Exactly solvable pieces for the SU(3) Heisenberg model on the J₁–J₂ kagome lattice, J = (1, 1/3)

SU(3) spins, each with three colours, sit on the infinite J₁–J₂ kagome lattice. Its 2D cell has three sites (A1 to A3), and A2(1,−1) is A2 shifted by (1,−1) cells. Each cell's twelve bonds form two symmetry classes:
class 1, J₁ = 1: A1–A2, A1–A2(1,−1), A1–A3, A1–A3(0,−1), A2–A3, A2–A3(−1,0) (first neighbours, making a connected net)
class 2, J₂ = 1/3: A1–A2(1,0), A1–A2(0,−1), A1–A3(−1,0), A1–A3(1,−1), A2–A3(0,−1), A2–A3(−1,1) (second neighbours, making separate nets)
H = Σ J Pᵢⱼ counts each bond once, and Pᵢⱼ swaps two sites' colours. Bound the ground-state energy per site, e.

Decimal bounds are rounded outwards (lower ones down, upper ones up). Gaps and percentages come from the printed numbers.

Let pₖ be the mean of ⟨P⟩ over class k. The classes have 2 and 2 bonds per site, so e = 2p₁ + (2/3)p₂. An operator inequality on a small piece, averaged over its symmetry copies, constrains p₁ and p₂ in any state. Minimizing e under such constraints gives a lower bound. A piece's sites are numbered as listed. The sum C of all swaps within a set equals Σ (column − row) over the boxes of its Young diagram, which has at most three rows, and subsets' diagrams combine by the Littlewood–Richardson rule. Diagrams are given by row lengths, in the order of the C terms.

Single bonds allow −1 ≤ p₁, p₂ ≤ 1, so e ≥ −8/3, with the optimum p = (−1, −1).

Stars.
(a) On the four-arm star {A1, A2, A3, A3(0,−1), A2(1,−1)}, P₁₂+P₁₃+P₁₄+P₁₅ = C(1…5) − C(2…5) has minimum −2, at [2,2,1] [2,2] (C = −2, 0) and [3,1,1] [3,1] (C = 0, 2), and next −1, at [4,1] [4] (C = 5, 6). Its four bonds of class 1 give 4p₁ ≥ −2, which the last optimum's −4 violates.
(b) On the eight-arm star {A1, A2, A3, A2(1,0), A2(0,−1), A3(−1,0), A3(0,−1), A2(1,−1), A3(1,−1)}, P₁₂+P₁₃+P₁₄+P₁₅+P₁₆+P₁₇+P₁₈+P₁₉ = C(1…9) − C(2…9) has minimum −2, at [4,4,1] [4,4] (C = 6, 8), [5,3,1] [5,3] (C = 8, 10), [6,2,1] [6,2] (C = 12, 14) and others, and next −1. Its bonds 1–2, 1–3, 1–7, 1–8 (class 1) and 1–4, 1–5, 1–6, 1–9 (class 2) give 4p₁ + 4p₂ ≥ −2, which the last optimum's −8 violates.
By (a) and (b), e = (1/3)(4p₁) + (1/6)(4p₁ + 4p₂) ≥ −2/3 − 1/3 = −1, now at p = (−1/2, 0).

Simplices gain nothing, as p = (−1/2, 0) still satisfies all 3 inequalities kept for these pieces, which aren't listed here.

Complete multipartite pieces.
(c) On the square {A1, A2, A3, A3(−1,0)} (opposite corners first), P₁₃+P₁₄+P₂₃+P₂₄ = C(1…4) − C(3,4) − C(1,2) has minimum −2, at [2,1,1] [2] [1,1] (C = −2, 1, −1) and [2,2] [2] [2] (C = 0, 1, 1), up to swapping like groups of sites, and next 0, for example at [2,1,1] [1,1] [1,1] (C = −2, −1, −1). Its bonds 1–3, 2–3, 2–4 (class 1) and 1–4 (class 2) give 3p₁ + p₂ ≥ −2, which the last optimum's −3/2 satisfies.
They gain nothing, as p = (−1/2, 0) still satisfies all 3 inequalities kept for these pieces. The others are 2p₁ + 2p₂ ≥ −2, from equal weights on the square {A1, A2, A3(−1,0), A3(0,−1)} (opposite corners first); and 4p₁ + 2p₂ ≥ −3, from equal weights on the complete bipartite graph of 2 + 3 sites {A1, A2, A3, A3(−1,0), A3(0,−1)}.

Pieces with weighted inner bonds gain nothing, as p = (−1/2, 0) still satisfies all 40 inequalities kept for these pieces, which aren't listed here.

Trial states give upper bounds.
A group of n sites, antisymmetrized in n colours, has P = −1 inside. Between groups of n and m sites with s colours in common, ⟨P⟩ = s/(nm).
Colour {A1} with 1 and {A2, A3} with 2,3, and repeat in every cell. Then p₁ = (−1 + 4 × 0 + 1/2)/6 = −1/12 and p₂ = (4 × 0 + 2 × 1/2)/6 = 1/6, so e ≤ −1/18 < −0.0555.
Colour {A1, A2, A3} with 1,2,3, and repeat in every cell. Then p₁ = (3 × (−1) + 3 × 1/3)/6 = −1/3 and p₂ = 1/3, so e ≤ −4/9 < −0.4444.
Random colours have e = 8/9, and the second state gains 4/3 on that.

Each row keeps the pieces above it, except in the last column. Gaps run from the exact fractions above to the −4/9 of the second state, relative to that gain.
pieces added | inequalities kept for these pieces (the strongest for each left side) | e ≥ | gap | e ≥ from these and single bonds
single bonds | 4 | −2.6667 | 167% | −2.6667
stars | 7 | −1.0000 | 42% | −1.0000
simplices | 3 | −1.0000 | 42% | −2.6667
complete multipartite pieces | 3 | −1.0000 | 42% | −1.3334
pieces with weighted inner bonds | 40 | −1.0000 | 42% | −1.1229
The last column also rests on:
  7p₁ + p₂ ≥ −4, from weights 2 (3–4, 3–5) and 1 (1–2, 1–3, 1–4, 1–5) on the 5-site piece {A1, A3(0,−1), A3, A2, A2(1,0)}
  9p₁ + 4p₂ ≥ −5, from weights 2 (1–3, 1–4, 1–5, 2–3, 2–4, 2–5) and 1 (1–2) on the 5-site piece {A1, A2, A3, A3(−1,0), A3(0,−1)}
  for complete multipartite pieces, e = (2/3)(3p₁ + p₂) ≥ −4/3
  for pieces with weighted inner bonds, e = (2/19)(7p₁ + p₂) + (8/57)(9p₁ + 4p₂) ≥ −8/19 − 40/57 = −64/57
Of the inequalities kept in all rows together, 46 aren't printed above, as no bound in the table needs them.

So −1.0000 ≤ e ≤ −0.4444. The second state leaves slack 2/3 in (a) and 2 in (b). Multiplied by 1/3 and 1/6, that is 40% and 60% of the gap of 5/9. With e ≤ −4/9, single bonds and the lettered inequalities force −0.500 ≤ p₁ ≤ −0.083; −0.417 ≤ p₂ ≤ 0.834. Separable pairs have p₁ ≥ 0, so there are entangled bonds in class 1.

Varying J₂ alone also uses:
  4p₂ ≥ −2, from equal weights on the four-arm star {A1, A2(1,0), A2(0,−1), A3(−1,0), A3(1,−1)}
The bound is then a broken line:
J₂ | optimal p | e ≥
0 to 1 | (−1/2, 0) | −1
1 to 2 | (0, −1/2) | −J₂